Sums of squares for the gap of a 5-state chain with a matrix-product ground state

On an infinite chain with the states |0⟩, |1⟩, |2⟩, |3⟩, |4⟩, Ω has amplitudes ⋯A(s₁)A(s₂)⋯, where
A(0) = [[2,0,0], [0,−2,0], [0,0,−1]]
A(1) = [[0,0,0], [1,0,0], [0,−2,0]]
A(2) = [[0,1,0], [0,0,1], [0,0,0]]
A(3) = [[0,0,0], [3,0,0], [0,2,0]]
A(4) = [[0,0,1], [0,0,0], [0,0,0]]
In H = Σhᵢ, each h projects 2 adjacent sites on the kernel of their density matrix in Ω. Bound the bulk gap Δ.

All bounds are rounded outwards (lower ones down, upper ones up). The percentage width comes from the printed bounds.

The entries of A(s₁)A(s₂) give the 2-site states that occur in Ω:
(1,1): 4|00⟩ + |21⟩ + 3|23⟩
(1,2): 2|02⟩ − 2|20⟩ − 2|41⟩ + 2|43⟩
(1,3): 2|04⟩ + |22⟩ − |40⟩
(2,1): −2|01⟩ − 6|03⟩ + 2|10⟩ + 6|30⟩
(2,2): 4|00⟩ + |12⟩ − 2|21⟩ + 2|23⟩ + 3|32⟩
(2,3): −2|02⟩ + |14⟩ − |20⟩ + 3|34⟩
(3,1): −2|11⟩ − 6|13⟩ + 2|31⟩ + 6|33⟩
(3,2): 2|01⟩ − 2|03⟩ + 4|10⟩ − 4|30⟩
(3,3): |00⟩ − 2|12⟩ + 2|32⟩
They span 9 of 25 dimensions. Products of length 2 span all 3×3 matrices and 3 sites have exactly 9 zero-energy states. So on any longer stretch those differ only by their end indices, and Ω is the infinite chain's only one. The range of h, split into the parts P that it does not mix, is the orthogonal complement, spanned by these orthogonal vectors (squared norms in brackets):
P₁: φ₁ = |24⟩ (1)
P₂: φ₂ = |42⟩ (1)
P₃: φ₃ = |44⟩ (1)
P₄: φ₄ = 2|12⟩ + 3|21⟩ − |23⟩ + 2|32⟩ (18); φ₅ = 72|00⟩ − |12⟩ − 6|21⟩ − 94|23⟩ − 37|32⟩ (15426)
P₅: φ₆ = |01⟩ + |03⟩ + |10⟩ + |30⟩ (4); φ₇ = 11|01⟩ − 5|03⟩ − 7|10⟩ + |30⟩ (196)
P₆: φ₈ = |41⟩ + |43⟩ (2); φ₉ = |02⟩ + |20⟩ + |34⟩ (3); φ₁₀ = |02⟩ + |14⟩ − |20⟩ + |41⟩ − |43⟩ (5); φ₁₁ = 4|02⟩ − 36|14⟩ − 14|20⟩ + 10|34⟩ + 9|41⟩ − 9|43⟩ (1770)
P₇: φ₁₂ = |22⟩ + |40⟩ (2); φ₁₃ = |04⟩ − |22⟩ + |40⟩ (3)
P₈: φ₁₄ = |11⟩ + |31⟩ (2); φ₁₅ = |13⟩ + |33⟩ (2); φ₁₆ = 3|11⟩ − |13⟩ − 3|31⟩ + |33⟩ (20)

The transfer map E(X) = ΣA(s)XA(s)ᵀ is [[4,1,1], [10,4,1], [0,8,1]] on X₁₁,X₂₂,X₃₃, [[−4,1], [4,2]] on X₁₂,X₂₃ (likewise transposed) and −2 on X₁₃ (likewise transposed). From (x + 2)²(x − 9)(x² + 2x − 12)²(x² + 6) = 0 its top eigenvalue is λ = 9, with left eigenvector L = diag(16, 8, 3) and right R = diag(2, 5, 5). The next in modulus is −4.61, so the correlation length is 1.49.

Upper bound. Superpose, with phases zˣ = e^(ikx), the states in which site x has B in place of A, where B(0) = e₁₂, B(1) = 0, B(2) = 0, B(3) = 2e₂₂, B(4) = 0 in matrix units eᵢⱼ. A term of H feels only the copies with B under it, and each φ with N ≠ 0 contributes:
φ | N = ⟨φ|BA + zAB⟩ | tr(N†LNR)/‖φ‖²
φ₄ | −2ze₁₂ + 4e₂₃ | 160/3
φ₅ | (−144−44z)e₁₂ − 74e₂₃ | 131.8 + (56320/857) cos k
φ₆ | 4e₁₁ − 4e₂₂ | 288
φ₇ | −4e₁₁ + (−4+16z)e₂₂ | 2848/49 − (1280/49) cos k
φ₉ | e₁₃ | 80/3
φ₁₀ | e₁₃ | 16
φ₁₁ | 4e₁₃ | 128/177
φ₁₄ | 2e₂₁ | 32
φ₁₅ | 6e₂₁ | 288
φ₁₆ | 8ze₃₂ | 48
The sum 942.6 + 39.60 cos k, over λ²tr(LR) = 7047, is the energy per site: 0.1281 at k = π. Copies 0,1,2,3 sites apart overlap by 80/261, −800/7047, 0.0757, −0.0336, and the Fourier sum of all overlaps is the squared norm per site, 0.8274. So Δ ≤ 0.155. The single mode Σₓe^(ikx)(Oₓ − ⟨O⟩)Ω with O = |0⟩⟨2| and k = π gives 0.423. Optimizing B on 1, 2, 3 sites (36, 180, 900 parameters, 6 s) gives Δ ≤ 0.124, 0.104, 0.102 at k = π.

Lower bounds. Let εₘ be the least nonzero level of m consecutive terms with open ends. Terms more than 1 apart commute, so their products are ≥ 0, and ‖h‖ ≤ 1. Squaring the block and adding its translates, as Knabe did, then gives Δ ≥ (mεₘ − 1)/(m − 1), which no length below makes positive. More flexibly, a semidefinite program makes Σᵢⱼhᵢhⱼ/(m − |i − j|) − γΣhᵢ/m + Y⊗1 − 1⊗Y ≥ 0 on the block, where Y acts on the excited states of m − 1 terms, within each class of strings that they connect. Over all translates Y cancels and only distant products are missing, so H² ≥ γH and Δ ≥ γ.
m | largest matrix | εₘ ≥ | unknowns in Y | γ | seconds
2 | 25 | 0.0105 | 28 | fails (≈ −0.66) | 0.07
3 | 100 | 0.0708 | 945 | 0.0325 | 1

What mattered at m = 3. Each version of that inequality is limited by a worst block state (uncertified), whose products at distance 0, 1, … add up to about the best γ, in units of its energy. With Y = 0 it has 28, 54, 18% of its energy on successive terms, whereas Y forces equal shares.
version | % of its energy in the leading parts of h | products by distance | γ
Y = 0 | P₆: 67, P₇: 14, P₅: 11, P₄: 5, the rest: 3 | 1.000, −1.417, 0.088 | none
no products beyond distance 1 | P₆: 47, P₇: 19, P₄: 12, P₅: 11, the rest: 11 | 1.000, −1.188 | none
full | P₆: 52, P₇: 20, P₄: 11, P₅: 7, the rest: 10 | 1.0000, −1.0615, 0.0941 | 0.0325
The best trial state puts 7, 1, <1, 10, 5, 55, 21, 1% of its energy in P₁, P₂, P₃, P₄, P₅, P₆, P₇, P₈.

So 0.0325 ≤ Δ ≤ 0.102, a width of 68% of the upper bound. A ring of 6 sites has gap 0.0994 (uncertified).